A one-dimensional cluster A₃BC with contact forces

The real line holds three bosons A of mass 9, one particle B of mass 1 and a fixed centre C. H = Σpᵢ²/2mᵢ + Σgᵢⱼδ(xᵢ − xⱼ) over ten pairs (ħ = 1), where g(AA) = 1, g(AB) = −1, g(AC) = −1 and g(BC) = −1. Is A₃BC stable, and where is the bottom E of its spectrum?

Decimal bounds, including those on the margin of stability, are rounded outwards (lower ones down, upper ones up). Percentages come from the printed bounds.

A pair of reduced mass μ has the cusp exp(−κ|x|), with κ = −μg: κ(AA) = −1 × 9/2 = −9/2, κ(AB) = 1 × 9/10 = 9/10, κ(AC) = 1 × 9 = 9 and κ(BC) = 1 × 1 = 1. So AB is bound at −½ × 9/10 × 1 = −9/20, AC is bound at −½ × 9 × 1 = −9/2 and BC is bound at −½ × 1 × 1 = −1/2.

Share each particle's kinetic energy equally among its attractive pairs (two for A, four for B), which then have reduced masses μ(AB) = 36/11, μ(AC) = 18 and μ(BC) = 4. Dropping the AA repulsion leaves E ≥ −Σμg²/2 = −373/11 ≥ −33.9091.

Barta: E is at least the least Hψ/ψ of any positive ψ. The product ψ of the ten cusps cancels every δ, and decays in each gap at the rate a = Σκ of the pairs spanning it. With vᵢ = −∂ᵢ ln ψ/mᵢ, the ten orderings up to reflection have
ordering | a | v | Hψ/ψ = −Σ½mv² | probability, rounded to sum to 1
AAABC | 9/10, 54/5, 297/10, 28 | −1/10, −11/10, −21/10, 17/10, 0 | −1339/50 | 0.0011
AAACB | 9/10, 54/5, 297/10, 37/10 | −1/10, −11/10, −21/10, 0, 37/10 | −1609/50 | 0.0082
AABAC | 9/10, 54/5, 109/10, 28 | −1/10, −11/10, −1/10, −19/10, 0 | −1087/50 | 0.0029
AABCA | 9/10, 54/5, 109/10, 9/10 | −1/10, −11/10, −1/10, 0, 1/10 | −277/50 | 0.0916
AACAB | 9/10, 54/5, 14/5, 37/10 | −1/10, −11/10, 0, −1/10, 37/10 | −619/50 | 0.0867
AACBA | 9/10, 54/5, 14/5, 9/10 | −1/10, −11/10, 0, 19/10, 1/10 | −367/50 | 0.3564
ABAAC | 9/10, 14/5, 109/10, 28 | −1/10, −19/10, −9/10, −19/10, 0 | −1087/50 | 0.0113
ABACA | 9/10, 14/5, 109/10, 9/10 | −1/10, −19/10, −9/10, 0, 1/10 | −277/50 | 0.3531
ACAAB | 9/10, 109/10, 14/5, 37/10 | −1/10, 0, 9/10, −1/10, 37/10 | −529/50 | 0.0859
BAAAC | 37/10, 14/5, 109/10, 28 | −37/10, 1/10, −9/10, −19/10, 0 | −1339/50 | 0.0028
The least value, in AAACB, proves E ≥ −1609/50 = −32.1800. The probabilities go as 1/Πa, and averaging with their unrounded values gives E ≤ −7.7383.

The v need not be a gradient. Squaring ∂ᵢ + mᵢvᵢ proves E ≥ −max Σ½mv² whenever the separation speeds of two neighbours, before and after their exchange, add up to at least −2g: −2 for AA, 2 for AB, 2 for AC and 2 for BC. The centre C keeps v = 0. The optimum rounds to this, with v reversed and negated in mirror images.
ordering | v | Σ½mv²
AAABC | 0, −0.52, −1.52, 0.43, 0 | 11.70605
AAACB | 0, −0.35, −1.35, 0, 2.43 | 11.70495
AABAC | −0.2, −1.2, −1.05, −1, 0 | 11.71125
AABCA | −0.23, −1.23, −0.67, 0, 1 | 11.77055
AACAB | −0.04, −1.04, 0, 0.65, 3.14 | 11.70545
AACBA | −0.27, −1.27, 0, 1.33, 0.84 | 11.64575
ABAAC | −0.95, −1.97, −0.12, −1.12, 0 | 11.7113
ABACA | −0.89, −2.17, −0.73, 0, 0.88 | 11.80175
ACAAB | −0.73, 0, 0.96, −0.04, 3.24 | 11.80125
BAAAC | −2.71, 0.31, −0.27, −1.27, 0 | 11.6906
In AACAB, for instance, AA has 2 × (−1) = −2, AC has 1.04 + 0.96 = 2 with ACAAB, CA has 0.65 + 1.35 = 2 with AAACB and AB has 2.49 − 0.49 = 2 with AACBA. Hence E ≥ −11.80175.

For an upper bound, let the rate in a gap depend freely on the two groups that it separates: a = 4.1 for A–A₂BC, 3.1 for B–A₃C, 25.5 for C–A₃B, 13.3 for A₂–ABC, 5.8 for AB–A₂C, 13.6 for AC–A₂B and 26.5 for BC–A₃.
ordering | probability | v | Σ½mv² | contacts Σga
AAABC | 0.0061 | −41/90, −46/45, −22/15, 1, 0 | 15.82 | 4.1 + 13.3 − 26.5 − 25.5 = −34.6
AAACB | 0.0501 | −41/90, −46/45, −22/15, 0, 3.1 | 20.12 | 4.1 + 13.3 − 26.5 − 3.1 = −12.2
AABAC | 0.0119 | −41/90, −46/45, −0.3, −119/90, 0 | 13.55 | 4.1 − 13.3 − 13.6 − 25.5 = −48.3
AABCA | 0.0738 | −41/90, −46/45, −0.3, 0, 41/90 | 6.615 | 4.1 − 13.3 − 13.6 − 4.1 = −26.9
AACAB | 0.2289 | −41/90, −46/45, 0, 0.3, 3.1 | 10.85 | 4.1 − 13.3 − 5.8 − 3.1 = −18.1
AACBA | 0.1730 | −41/90, −46/45, 0, 1.7, 41/90 | 8.015 | 4.1 − 13.3 − 5.8 − 4.1 = −19.1
ABAAC | 0.0272 | −41/90, −1.7, −13/15, −119/90, 0 | 13.63 | −4.1 − 5.8 + 13.6 − 25.5 = −21.8
ABACA | 0.1692 | −41/90, −1.7, −13/15, 0, 41/90 | 6.693 | −4.1 − 5.8 − 13.6 − 4.1 = −27.6
ACAAB | 0.2238 | −41/90, 0, 13/15, 0.3, 3.1 | 9.524 | −4.1 − 13.6 + 5.8 − 3.1 = −15
BAAAC | 0.0360 | −3.1, −0.3, −13/15, −119/90, 0 | 16.46 | −3.1 + 5.8 + 13.6 − 25.5 = −9.2
The unrounded entries give E ≤ −9.9303, and sums of 3, 8 and 24 such functions, with identical particles told apart and then symmetrized, give −10.1339, −10.2535 and −10.3251 (2.6 s).

Against E ≤ −10.3251, relative gaps are 228% for shared kinetic energy, 212% for Barta and 14% for the unrounded v, whose bound is −11.7300 (20 ms). Dropping the AA repulsion lowers that to −19.487. Uncertified, the optimum's multipliers (and the trial state) give probability 0.239 (0.234) to AACAB, 0.204 (0.201) to ACAAB and 0.083 (0.157) to ABACA, the trial state's three likeliest orderings, while ⟨δ⟩ is 0.74 (1.57) for AA, 2.12 (1.90) for AB, 5.62 (5.76) for AC and 2.44 (2.34) for BC.

The same bound on the fragments gives thresholds of at least −9.5722 for A + A₂BC, at least −7.1262 for B + A₃C, at least −6.7001 for AB + A₂C, at least −6.3085 for A₂ + ABC, at least −5.7023 for AC + A₂B, at least −1.9783 for C + A₃B and −1/2 for BC + A₃. So A₃BC is stable, by at least 0.7529, or about 7.3% of |E|.